Energy bounds for the spin-½ XXZ chain with Fibonacci bonds

An infinite chain has spins Sₙ of length ½ (ħ = 1). A bond of type A adds SˣₙSˣₙ₊₁ + SʸₙSʸₙ₊₁ + 0.5 SᶻₙSᶻₙ₊₁ to H, and one of type B adds 0.5 (SˣₙSˣₙ₊₁ + SʸₙSʸₙ₊₁) + 0.25 SᶻₙSᶻₙ₊₁. The letters are those of the infinite word that A → AB, B → A generates. Bound the ground-state energy per site, e.

Bounds are rounded outwards (lower ones down, upper ones up). Gaps come from the printed bounds.

The word begins ABAABABAABAABABAABABAABA. The letter counts transform by [[1, 1], [1, 0]], with leading eigenvalue (1 + √5)/2, so A and B have frequencies (−1 + √5)/2 and (3 − √5)/2. Counting longer words in the substituted ones gives theirs likewise. Share each term equally among the windows of three spins that hold it. H is the sum of the windows' operators, so e is at least the mean of their lowest levels.

bonds | frequency | operator | lowest level
AA | −2 + √5 | 0.5 (Sˣ₁Sˣ₂ + Sʸ₁Sʸ₂) + 0.25 Sᶻ₁Sᶻ₂ + 0.5 (Sˣ₂Sˣ₃ + Sʸ₂Sʸ₃) + 0.25 Sᶻ₂Sᶻ₃ | −(1 + √33)/16 ≈ −0.42154
AB | (3 − √5)/2 | 0.5 (Sˣ₁Sˣ₂ + Sʸ₁Sʸ₂) + 0.25 Sᶻ₁Sᶻ₂ + 0.25 (Sˣ₂Sˣ₃ + Sʸ₂Sʸ₃) + 0.125 Sᶻ₂Sᶻ₃ | −0.33902
BA | (3 − √5)/2 | 0.25 (Sˣ₁Sˣ₂ + Sʸ₁Sʸ₂) + 0.125 Sᶻ₁Sᶻ₂ + 0.5 (Sˣ₂Sˣ₃ + Sʸ₂Sʸ₃) + 0.25 Sᶻ₂Sᶻ₃ | −0.33902

So e ≥ −0.3586.

On four spins equal shares give −0.3737. Shares may depend on the word, if they still add up along the chain. These optimized and rounded ones do better:

bonds | frequency | operator | lowest level
AAB | −2 + √5 | 0.4 (Sˣ₁Sˣ₂ + Sʸ₁Sʸ₂) + 0.14 Sᶻ₁Sᶻ₂ + 0.6 (Sˣ₂Sˣ₃ + Sʸ₂Sʸ₃) + 0.36 Sᶻ₂Sᶻ₃ + 0.24 (Sˣ₃Sˣ₄ + Sʸ₃Sʸ₄) + 0.13 Sᶻ₃Sᶻ₄ | −0.5242
ABA | (3 − √5)/2 | 0.02 (Sˣ₂Sˣ₃ + Sʸ₂Sʸ₃) | −0.01
BAA | −2 + √5 | 0.24 (Sˣ₁Sˣ₂ + Sʸ₁Sʸ₂) + 0.12 Sᶻ₁Sᶻ₂ + 0.6 (Sˣ₂Sˣ₃ + Sʸ₂Sʸ₃) + 0.36 Sᶻ₂Sᶻ₃ + 0.4 (Sˣ₃Sˣ₄ + Sʸ₃Sʸ₄) + 0.14 Sᶻ₃Sᶻ₄ | −0.5228
BAB | (7 − 3√5)/2 | 0.24 (Sˣ₁Sˣ₂ + Sʸ₁Sʸ₂) + 0.12 Sᶻ₁Sᶻ₂ + Sˣ₂Sˣ₃ + Sʸ₂Sʸ₃ + 0.5 Sᶻ₂Sᶻ₃ + 0.24 (Sˣ₃Sˣ₄ + Sʸ₃Sʸ₄) + 0.13 Sᶻ₃Sᶻ₄ | −0.6743

So e ≥ −0.3494.

On five spins equal shares give −0.3447. These optimized and rounded ones do better:

bonds | frequency | operator | lowest level
AABA | −2 + √5 | 0.2 (Sˣ₁Sˣ₂ + Sʸ₁Sʸ₂) + 0.1 Sᶻ₁Sᶻ₂ + 0.3 (Sˣ₂Sˣ₃ + Sʸ₂Sʸ₃) + 0.15 Sᶻ₂Sᶻ₃ + 0.15 (Sˣ₃Sˣ₄ + Sʸ₃Sʸ₄) + 0.05 Sᶻ₃Sᶻ₄ + 0.1 (Sˣ₄Sˣ₅ + Sʸ₄Sʸ₅) + 0.05 Sᶻ₄Sᶻ₅ | −0.2983
ABAA | −2 + √5 | 0.1 (Sˣ₁Sˣ₂ + Sʸ₁Sʸ₂) + 0.05 Sᶻ₁Sᶻ₂ + 0.15 (Sˣ₂Sˣ₃ + Sʸ₂Sʸ₃) + 0.1 Sᶻ₂Sᶻ₃ + 0.3 (Sˣ₃Sˣ₄ + Sʸ₃Sʸ₄) + 0.15 Sᶻ₃Sᶻ₄ + 0.2 (Sˣ₄Sˣ₅ + Sʸ₄Sʸ₅) + 0.1 Sᶻ₄Sᶻ₅ | −0.3030
ABAB | (7 − 3√5)/2 | 0.1 (Sˣ₁Sˣ₂ + Sʸ₁Sʸ₂) + 0.05 Sᶻ₁Sᶻ₂ + 0.15 (Sˣ₂Sˣ₃ + Sʸ₂Sʸ₃) + 0.1 Sᶻ₂Sᶻ₃ + 0.4 (Sˣ₃Sˣ₄ + Sʸ₃Sʸ₄) + 0.2 Sᶻ₃Sᶻ₄ + 0.1 (Sˣ₄Sˣ₅ + Sʸ₄Sʸ₅) + 0.05 Sᶻ₄Sᶻ₅ | −0.3289
BAAB | −2 + √5 | 0.1 (Sˣ₁Sˣ₂ + Sʸ₁Sʸ₂) + 0.05 Sᶻ₁Sᶻ₂ + 0.4 (Sˣ₂Sˣ₃ + Sʸ₂Sʸ₃) + 0.2 Sᶻ₂Sᶻ₃ + 0.4 (Sˣ₃Sˣ₄ + Sʸ₃Sʸ₄) + 0.2 Sᶻ₃Sᶻ₄ + 0.1 (Sˣ₄Sˣ₅ + Sʸ₄Sʸ₅) + 0.05 Sᶻ₄Sᶻ₅ | −0.4000
BABA | (7 − 3√5)/2 | 0.1 (Sˣ₁Sˣ₂ + Sʸ₁Sʸ₂) + 0.05 Sᶻ₁Sᶻ₂ + 0.4 (Sˣ₂Sˣ₃ + Sʸ₂Sʸ₃) + 0.2 Sᶻ₂Sᶻ₃ + 0.15 (Sˣ₃Sˣ₄ + Sʸ₃Sʸ₄) + 0.05 Sᶻ₃Sᶻ₄ + 0.1 (Sˣ₄Sˣ₅ + Sʸ₄Sʸ₅) + 0.05 Sᶻ₄Sᶻ₅ | −0.3271

So e ≥ −0.3321.

From above, cut the chain into blocks in symmetrized ground states, so that cut bonds average to zero. For example, open blocks have ground energies −0.625 for A, −0.313 for B, −1.082 for AAB, −1.275 for ABA and −0.843 for BAB. Optimized cuts give e ≤ −0.266 for blocks of up to 2 spins, −0.294 for 4, −0.308 for 6, −0.311 for 8, −0.311 for 10, −0.3129 for 12 and −0.3138 for 14. With up to six, the main blocks are AABAA (54% of the spins), ABAA (28%) and A (18%). After 15 substitutions A and B become blocks of 1597 and 987 spins that tile the chain with the frequencies of A and B. On them, matrix-product states of bond dimension 16 have energies of at most −506.58 and −312.85, so the mean energy over the mean length gives e ≤ −0.3171.

In the optimized lower bounds below, each window may pass to the next any operator on their common spins, which can beat the shares printed above. A gap is the distance to −0.3171, as a fraction of |e| ≈ 0.3171.

spins | words | equal shares | gap | optimized | gap | time
3 | 3 | −0.3586 | 13% | −0.3586 | 13% | 0.1 s
4 | 4 | −0.3737 | 18% | −0.348 | 9.7% | 0.2 s
5 | 5 | −0.3447 | 8.7% | −0.332 | 4.7% | 0.3 s
6 | 6 | −0.350 | 10% | −0.3259 | 2.8% | 1 s
7 | 7 | −0.338 | 6.6% | −0.3230 | 1.9% | 12 s

Hence −0.3230 ≤ e ≤ −0.3171. The lower bound comes from the optimized windows of seven spins in this table, by a separate certificate that is not printed.